Six neutrons in the 0j15/2 shell with a delta force: bounds on the lowest I = 24 level

Six neutrons occupy one j = 15/2 orbit, a finite basis of 16 states. In MeV,
H = −2 n₀ − 0.49 n₂ − 0.27 n₄ − 0.18 n₆ − 0.13 n₈ − 0.09 n₁₀ − 0.06 n₁₂ − 0.04 n₁₄,
where n_J counts the pairs of angular momentum J = 0, 2, …, 14. The pair energies are those of an attractive contact force, scaled and rounded. Bound E, the lowest of the four levels with total spin I = 24.

Bounds are rounded outwards (lower ones down, upper ones up), and the certificate's collected terms down. Gaps and percentages come from the printed numbers.

⟨H⟩ depends only on the mean n_J ≥ 0, so minimizing it under any conditions that every state obeys bounds E from below. There are 6·5/2 = 15 pairs, so E ≥ 15·(−2) = −30. Written as a sum over pairs, I² fixes X = 6 n₂ + 20 n₄ + 42 n₆ + 72 n₈ + 110 n₁₀ + 156 n₁₂ + 210 n₁₄ at I(I + 1) + 6·4·j(j + 1) = 600 + 1530 = 2130. These sum rules give −10.120, at n₀ = 34/7 and n₁₄ = 71/7.

The square of the rank-k multipole operator (k = 2, …, 15) can't be negative. Recoupled into pairs, it is G_k = 6 + 2 Σ R_k(J) n_J ≥ 0, with R_k(J) = −16{15/2 15/2 J; 15/2 15/2 k} (a 6j symbol). With v particles unpaired (the seniority), the quasi-spin Casimir gives n₀ = (6 − v)(12 − v)/32. The levels divide into 1 with v = 4 and 3 with v = 6, so n₀ ≤ 1/2.

Of these 15 inequalities the minimum violates eight. Each step imposes the violated one that raises the bound most. Only the closest runners-up are named, and bounds come from the unrounded minima.
1. Imposing n₀ ≤ 1/2 gives E ≥ −3.599, at n₀ = 1/2, n₂ = 305/68 and n₁₄ = 681/68. In its place, G₃ (which was −9.4) would give −5.445, G₇ (which was −7.2) would give −5.836 and G₁₅ (which was −3.7) would give −6.689.
2. G₃ = 6 − (881790 n₀ + 642694 n₂ + 194470 n₄ − 236642 n₆ − 400722 n₈ − 164970 n₁₀ + 294294 n₁₂ + 248430 n₁₄)/440895 is −7.18 there. Imposing G₃ ≥ 0 gives E ≥ −2.858, at n₀ = 1/2, n₂ ≈ 2.147, n₈ ≈ 3.457 and n₁₄ ≈ 8.896. In its place, G₅ (which was −7.2) would give −3.152 and G₁₅ (which was −1.2) would give −3.331.
3. G₅ = 6 − (25194 n₀ + 9386 n₂ − 8758 n₄ − 7462 n₆ + 6738 n₈ + 4914 n₁₀ − 9438 n₁₂ + 11154 n₁₄)/12597 is −6.33 there. Imposing G₅ ≥ 0 gives E ≥ −2.594, at n₀ = 1/2, n₂ ≈ 1.01, n₆ ≈ 3.82, n₁₂ ≈ 1.26 and n₁₄ ≈ 8.42. In its place, G₄ (which was −0.012) would give −2.857.
4. G₄ = 6 + (529074 n₀ + 297882 n₂ − 57214 n₄ − 233478 n₆ − 82278 n₈ + 179010 n₁₀ + 85722 n₁₂ − 248430 n₁₄)/264537 is −2.73 there. Imposing G₄ ≥ 0 gives E ≥ −2.557, at n₀ = 1/2, n₂ ≈ 1.13, n₆ ≈ 2.01, n₈ ≈ 1.51, n₁₂ ≈ 2.55 and n₁₄ ≈ 7.29. In its place, G₇ (which was −0.75) would give −2.574.
Now all 15 hold. For a certificate, subtract the conditions with rounded multipliers, collect terms, and give all 15 pairs the lowest coefficient:
H ≥ H − 1.395 (1/2 − n₀) − 0.1023 G₃ − 0.04751 G₅ − 0.01345 G₄ − 0.001926 (X − 2130)
≥ 2.42532 − 0.33228 n₀ − 0.33218 n₂ − 0.29352 n₄ − 0.33208 n₆ − 0.33206 n₈ − 0.33071 n₁₀ − 0.33213 n₁₂ − 0.33212 n₁₄
≥ 2.42532 − 15·0.33228 ≥ −2.559. The unrounded certificate, which isn't printed, proves the stronger −2.557.
Leaving out one group at a time, the linear program falls to −3.763 without seniority, to −3.599 without the odd-rank G_k and to −2.574 without the even-rank G_k.

Trial states in this sector bound E from above. One of greatest G₂, with n_J ≈ 0.31, 0.34, 0.77, 1.03, 1.41, 1.93, 3.30, 5.90, gives E ≤ −1.971. The best I = 24 vector in 11 determinants (8 ms), with n_J ≈ 0.50, 0.47, 0.41, 0.74, 1.34, 2.27, 3.80, 5.47, gives E ≤ −2.299. (The state of seniority 4 does as well, to three decimals.) The best vector's excess of 0.260 MeV over −2.559 comes from the certificate's terms (multiplier times value in the unrounded state), led by 0.1023·0.979 for G₃ (39%), 0.04751·1.78 for G₅ (33%), 0.01345·3.99 for G₄ (21%) and 0.03876·0.413 for n₄ (6%).

For O of the form a†a†a† (T1) or a†a†a (T2), the three-body terms of O†O + OO† ≥ 0 cancel, which leaves 40 matrix conditions on the n_J, of size ≤ 8. Step 4 violates 13, above all T2 at rank 7/2. That one implies −49 n₀ + 30 n₂ + 73 n₄ − 5 n₆ + 8 n₈ + 103 n₁₀ + n₁₂ − 33 n₁₄ ≥ 0, where step 4 has −227, and this cut alone gives −2.526. With all 40, a minimum (uncertified) has n_J ≈ 0.50, 0.59, 0.41, 0.87, 1.32, 2.01, 3.48, 5.82.
conditions | E ≥ | gap | time
sum rules | −10.120 | 399% | <1 ms
linear program | −2.557 | 13% | 1 ms
+ T1 | −2.546 | 13% | 30 ms
+ T2 | −2.349 | 2.6% | 90 ms
Gaps to the upper bound are shares of the 1.96 MeV spread of the pair energies. So −2.349 ≤ E ≤ −2.299 MeV, with the lower bound from the T2 row, whose own certificate isn't printed.

Adding ⟨H⟩ ≤ −2.29 and extremizing each n_J encloses its mean in the true lowest state.
J | linear program | + T1, T2
0 | 0.30 to 0.50 | 0.45 to 0.50
2 | 0.00 to 1.49 | 0.07 to 0.74
4 | 0.00 to 2.97 | 0.00 to 1.31
6 | 0.00 to 3.35 | 0.16 to 1.61
8 | 0.00 to 4.34 | 0.59 to 2.25
10 | 0.00 to 5.98 | 1.40 to 3.48
12 | 0.82 to 6.43 | 2.97 to 4.59
14 | 3.88 to 7.85 | 4.67 to 6.22
An average state has n₀ = 1/8, so the lowest one has at least 3.6 times as many J = 0 pairs.